XY wheel of six spins with a mode that stretches one bond and shortens another

With Pauli matrices X, Y, Z, and no cut-off on the quanta, whose energy is the unit,
H = h + a†a + gV(a + a†), g = 0.6,
h = −0.5(X₁X₂ + Y₁Y₂ + X₁X₃ + Y₁Y₃ + X₁X₄ + Y₁Y₄ + X₁X₅ + Y₁Y₅ + X₁X₆ + Y₁Y₆ + X₂X₃ + Y₂Y₃ + X₂X₆ + Y₂Y₆ + X₃X₄ + Y₃Y₄ + X₄X₅ + Y₄Y₅ + X₅X₆ + Y₅Y₆),
V = X₂X₃ + Y₂Y₃ − X₃X₄ − Y₃Y₄.
Enclose the lowest energy E.

Bounds are rounded outwards (lower ones down, upper ones up). Gaps come from the printed numbers.

h has the lowest level −6.162. With |A|² = A†A, dropping |a + gV|² leaves h − 0.36V² ≥ −7.638, where
V² = 4 − 2(Z₂Z₃ + X₂X₄ + Y₂Y₄ + Z₃Z₄).
The bound ignores the commutators
C = [h, V] = −i(X₁Y₂Z₃ + X₁Z₂Y₃ − Y₁X₂Z₃ − Y₁Z₂X₃ − X₁Y₃Z₄ − X₁Z₃Y₄ + Y₁X₃Z₄ + Y₁Z₃X₄ − Z₂X₃Y₆ + Z₂Y₃X₆ + X₃Z₄Y₅ − Y₃Z₄X₅) + 2i(X₂Z₃Y₄ − Y₂Z₃X₄),
D = [V, C] = 2(X₁X₂ + Y₁Y₂ + X₁X₄ + Y₁Y₄ + X₂X₆ + Y₂Y₆ + X₄X₅ + Y₄Y₅) + 4(X₁X₃ + Y₁Y₃ + X₂X₃ + Y₂Y₃ + X₃X₄ + Y₃Y₄) + 2(X₁X₂Y₃Y₄ − X₁X₂Z₃Z₄ + X₁Y₂Y₃X₄ − X₁Z₂Z₃X₄ + Y₁X₂X₃Y₄ + Y₁Y₂X₃X₄ − Y₁Y₂Z₃Z₄ − Y₁Z₂Z₃Y₄ − X₂Z₃Z₄X₅ − Y₂Z₃Z₄Y₅ − Z₂Z₃X₄X₆ − Z₂Z₃Y₄Y₆) − 4(X₁Y₂X₃Y₄ + Y₁X₂Y₃X₄),
C†C = 20 + 4(X₁X₂ + Y₁Y₂ − Z₁Z₃ + X₁X₄ + Y₁Y₄) − 2(Z₁Z₂ + Z₁Z₄ − X₁X₅ − Y₁Y₅ − X₁X₆ − Y₁Y₆ − X₂X₃ − Y₂Y₃ + X₂X₄ + Y₂Y₄ − X₃X₄ − Y₃Y₄ + Z₃Z₅ + Z₃Z₆) − 12Z₂Z₄ + 8(X₁X₂X₃X₄ + X₁Y₂X₃Y₄ + Y₁X₂Y₃X₄ + Y₁Y₂Y₃Y₄) − 2(Z₁X₂X₃Z₄ + Z₁Y₂Y₃Z₄ + Z₁Z₂X₃X₄ + Z₁Z₂Y₃Y₄ − X₁X₂X₃X₆ − X₁X₂Y₃Y₆ − Y₁Y₂X₃X₆ − Y₁Y₂Y₃Y₆ + X₁Z₂Z₄X₅ + Y₁Z₂Z₄Y₅ + X₁Z₂Z₄X₆ + Y₁Z₂Z₄Y₆ − X₁X₃X₄X₅ − X₁Y₃X₄Y₅ − Y₁X₃Y₄X₅ − Y₁Y₃Y₄Y₅ + Z₂Z₄X₅X₆ + Z₂Z₄Y₅Y₆) + 4(Z₁Z₂Z₃Z₄ + X₂X₃X₄X₅ + X₂Y₃X₄Y₅ + Y₂X₃Y₄X₅ + Y₂Y₃Y₄Y₅ + X₂X₃X₄X₆ + X₂Y₃X₄Y₆ + Y₂X₃Y₄X₆ + Y₂Y₃Y₄Y₆).

Eigenstates have ⟨[H, Va]⟩ = ⟨(C − V)a − gV²⟩ = 0. Adding cg times this and its adjoint turns the square into |a + g(1 − c)V − gcC|², and leaves h − g²[(1 + c²)V² − c(1 − c)D + c²C†C]. Its lowest level, a lower bound on E for any c, is at least −7.138 at c = 0.05, −6.810 at 0.1, −6.659 at 0.15, −6.707 at 0.2 and −7.396 at 0.25 (near the best of eleven values tried, 10 ms in all). For c = 0.15 the operator is
h − 0.3681V² + 0.0459D − 0.0081C†C.

The adiabatic bound works with the coordinate q = (a + a†)/2 instead. The zero-point energy of an oscillator of frequency κ gives a†a ≥ (1 − κ²)q² − (1 − κ)/2, and what is left can be minimized at each q. The lowest level of h + 1.2qV is concave in q, so it lies above its chords, and its slope is at most 3.48 in size. At q = 0, ±0.25, …, ±2 it is at least −6.163, −6.226, −6.414, −6.724, −7.148, −7.669, −8.268, −8.925, −9.625. With κ = 0.25 the worst piece is −5.064 − 2.084q + 0.9375q² − 0.375, at q ≈ 1.111, so E ≥ −6.598. A finer and wider grid gives −6.588 at κ = 0.25, and a coherent state at q = 0.5 gives E ≤ −6.163.

Ritz gives −6.370 with 1 quantum, −6.435 with 2, −6.4821 with 4 and −6.491874 with 8. From below, E ≥ x if every 64×64 pivot Fₙ = h + n − x − (n + 1)g²VFₙ₊₁⁻¹V is positive, where a completed square shows Fₙ ≥ n/2 for large n. With that and Ritz at 26 quanta, E is in [−6.4919590, −6.4919589] (0.1 s). Relative to the shift from h's level (≈ 0.330) the gaps are 347% (square), 51% (commutator) and 29% (adiabatic).

uncertified means | h | V² | D | C†C
lowest level at c = 0 | −5.86 | 4.94 | 32.52 | 55.28
at c = 0.15 | −5.99 | 4.48 | 31.83 | 59.29
Ritz state, with ⟨a†a⟩ ≈ 0.37 | −5.64 | 4.31 | 27.49 | 68.38

As g varies, with the lower bounds on the left:
g | square | commutator (c) | adiabatic (κ) | E | coherent state
0.15 | −6.237 | −6.187 (0.15) | −6.183 (0.96) | [−6.176, −6.175] | −6.162
0.3 | −6.473 | −6.264 (0.15) | −6.238 (0.85) | [−6.219, −6.218] | −6.162
0.45 | −6.916 | −6.407 (0.15) | −6.338 (0.65) | [−6.305, −6.304] | −6.162
0.6 | −7.638 | −6.659 (0.15) | −6.588 (0.25) | [−6.492, −6.491] | −6.163
0.9 | −10.244 | −9.242 (0.05) | −9.421 (0.05) | [−8.930, −8.929] | −8.927
1.2 | −14.654 | −14.035 (0.02) | −14.459 (0) | [−13.959, −13.958] | −13.957